Second-order bounds on the occupation of 4π in carbonyl sulfide

Carbonyl sulfide, OCS, is linear, in the order O–C–S along z. It has O–C = 1.16 Å and C–S = 1.57 Å. Ĥ is the Coulomb Hamiltonian of 16 electrons (14 more are frozen) in 11 orbitals: 6σ² 7σ² 8σ² 2π⁴ 9σ² 3π⁴ of Hartree–Fock (RHF) in cc-pVDZ, and the lowest 3 of the 4 virtual combinations closest to the STO-3G space. Its rounded integrals define a finite-basis problem, not the continuum one. Energies are in Eh, with totals counted from E(RHF) = −510.290 Eh. The Fock levels are 6σ −1.510 (66% on O), 7σ −1.090 (56% on S), 8σ −0.780 (82% on O), 2π −0.657 (60% on O), 9σ −0.632 (73% on S), 3π −0.417 (78% on S), 4π 0.207 (60% on C) and 10σ 0.384 (51% on S). Percentages are uncertified weights of orbitals on atoms and, below, of vectors in excitations i → a of the RHF determinant (only the largest are listed).

ψ is the lowest of 2377 ¹A₁ states (in C₂v), and A is the occupation of 4π, the number of electrons in that shell. Operators are projected on these states. Enclose ⟨A⟩ in ψ with a width quadratic in the error of the trial states φ: configuration interaction truncated by excitation rank. A sharp floor under the second level may be used. Bounds are rounded outwards. Widths are taken from the printed bounds; other table entries, intermediate steps and diagnostics use unrounded values.

As exceptions, shares of the width and ratios quoted in the text come from the printed numbers. The bound s on the sine of φ's angle to ψ is rounded up.

The one-electron matrix of A has the rounded eigenvalues 0 (×9), 1 (×2). Filling the unrounded ones from either end with 8 pairs gives A₋ = 0 ≤ A ≤ A₊ = 4. The second ¹A₁ level (86% 3π → 4π), rounded down, is β = 0.172. A verified Cholesky factorization of Ĥ − β plus a rank-one term proves that only ψ lies below it (this step needs the whole matrix, and is not timed below). Let E and a be the means in φ, r = (Ĥ − E)φ, σ = ‖r‖ and f = (A − a)φ. By Temple and Eckart, the sine of φ's angle to ψ is at most s = σ/√(σ² + (β − E)²).

For x ⊥ φ, subtracting [Ĥ, |x⟩⟨φ| − |φ⟩⟨x|] from A leaves ⟨A⟩ unchanged since ψ is an eigenstate (the hypervirial theorem). In φ, the mean becomes a′ = a − 2⟨r, x⟩ and the spread ρ = ‖f − Kx‖, where K is Ĥ − E projected off φ. Splitting ψ along and across φ then puts ⟨A⟩ between a′ ∓ 2sρ + s²(A∓ − a′ ∓ 2σ‖x‖), and solving Kx ≈ f removes the term linear in s.

CISDTQ5 has E = −0.1104 and σ = 0.009613, so s = 0.009613/√(0.009613² + 0.2824²) ≈ 0.0341. It has a = 0.13607, ‖f‖ = 0.4919 and ⟨r, f⟩ = 0. On f, K has mean 1.2362 and root mean square 1.3216, so the best multiple is x = (1.2362/1.3216²) f = 0.708 f, with ρ = 0.4919×√(1 − (1.2362/1.3216)²) ≈ 0.174. With x minimizing ρ among m vectors f, Kf, …:
m | ms | ρ | ‖x‖ | a′ | 2sρ | lower | upper
0 | – | 0.492 | 0 | 0.13607 | 0.0335 | 0.102 | 0.175
1 | 80 | 0.174 | 0.348 | 0.13607 | 0.0118 | 0.124 | 0.153
2 | 140 | 0.0922 | 0.425 | 0.13626 | 0.00627 | 0.129 | 0.148
4 | 210 | 0.0443 | 0.471 | 0.13614 | 0.00301 | 0.132 | 0.144
8 | 350 | 0.00998 | 0.500 | 0.13617 | 0.000679 | 0.1353 | 0.1414
16 | 550 | 0.000251 | 0.505 | 0.13617 | 1.70×10⁻⁵ | 0.1359 | 0.1407

At m = 16 the bounds are 0.13617 − 1.70×10⁻⁵ − 0.00116×(0.136 + 0.0097) and 0.13617 + 1.70×10⁻⁵ + 0.00116×(3.864 + 0.0097). The two terms in ρ are then 0.71% of the width, against 92% at m = 0. The last x is 37% 3π² → 4π², 17% 2π² → 4π² and 8.9% 2π → 4π, and its largest contributions to a′ − a are 9.6×10⁻⁶ (2π 9σ² 3π³ → 4π⁴ 10σ²), 9.4×10⁻⁶ (2π² 9σ² 3π² → 4π⁴ 10σ²) and 8.7×10⁻⁶ (2π³ 9σ² 3π → 4π⁴ 10σ²).

Diagonalization gives 0.1362, from which these errors are counted. Each row uses the first m within 15% of its best width (before clipping to A's range), and the last column divides its width by 0.136, the distance from RHF's 0 to the uncertified true 0.136 (A₋ or A₊ marks a bound no better than that):
φ | dimension | σ | s | error of a | of the last a′ | width at m = 0 | m used | lower | upper | relative width
RHF | 1 | 0.411 | 0.923 | −0.14 | −0.14 | 3.5 | 0 | A₋ | 3.5 | 26
CISD | 97 | 0.173 | 0.540 | −0.040 | −0.016 | 1.7 | 4 | A₋ | 1.4 | 10
CISDT | 449 | 0.0963 | 0.327 | −0.011 | −0.0039 | 0.90 | 4 | 0.07 | 0.59 | 3.8
CISDTQ | 1281 | 0.0348 | 0.123 | −0.0015 | −0.00033 | 0.31 | 8 | 0.130 | 0.198 | 0.50
CISDTQ5 | 2049 | 0.00961 | 0.0341 | −0.00013 | −2.4×10⁻⁵ | 0.073 | 16 | 0.1359 | 0.1407 | 0.035

For RHF the commutator gains less than 15%. From CISD to CISDTQ5, s falls 16-fold, the plain width 23-fold and the corrected one 290-fold. The largest changes of occupation from RHF are 2π −0.069, 9σ −0.016, 3π −0.064, 4π +0.136 and 10σ +0.030 (uncertified).

Changing C–S from 1.57 Å, with new orbitals, CISDTQ5 gives:
C–S | RHF | range | s | m | ρ | a′ | lower | upper
1.40 Å | 0 | [0, 4] | 0.025 | 16 | 0.00013 | 0.1210 | 0.1209 | 0.1235
1.80 Å | 0 | [0, 4] | 0.046 | 16 | 0.00044 | 0.1518 | 0.1513 | 0.1598
2.10 Å | 0 | [0, 4] | 0.047 | 16 | 0.00072 | 0.1547 | 0.1543 | 0.1631
2.50 Å | 0 | [0, 4] | 0.061 | 16 | 0.00070 | 0.131 | 0.130 | 0.146

So ⟨A⟩ rises at each step up to 1.80 Å.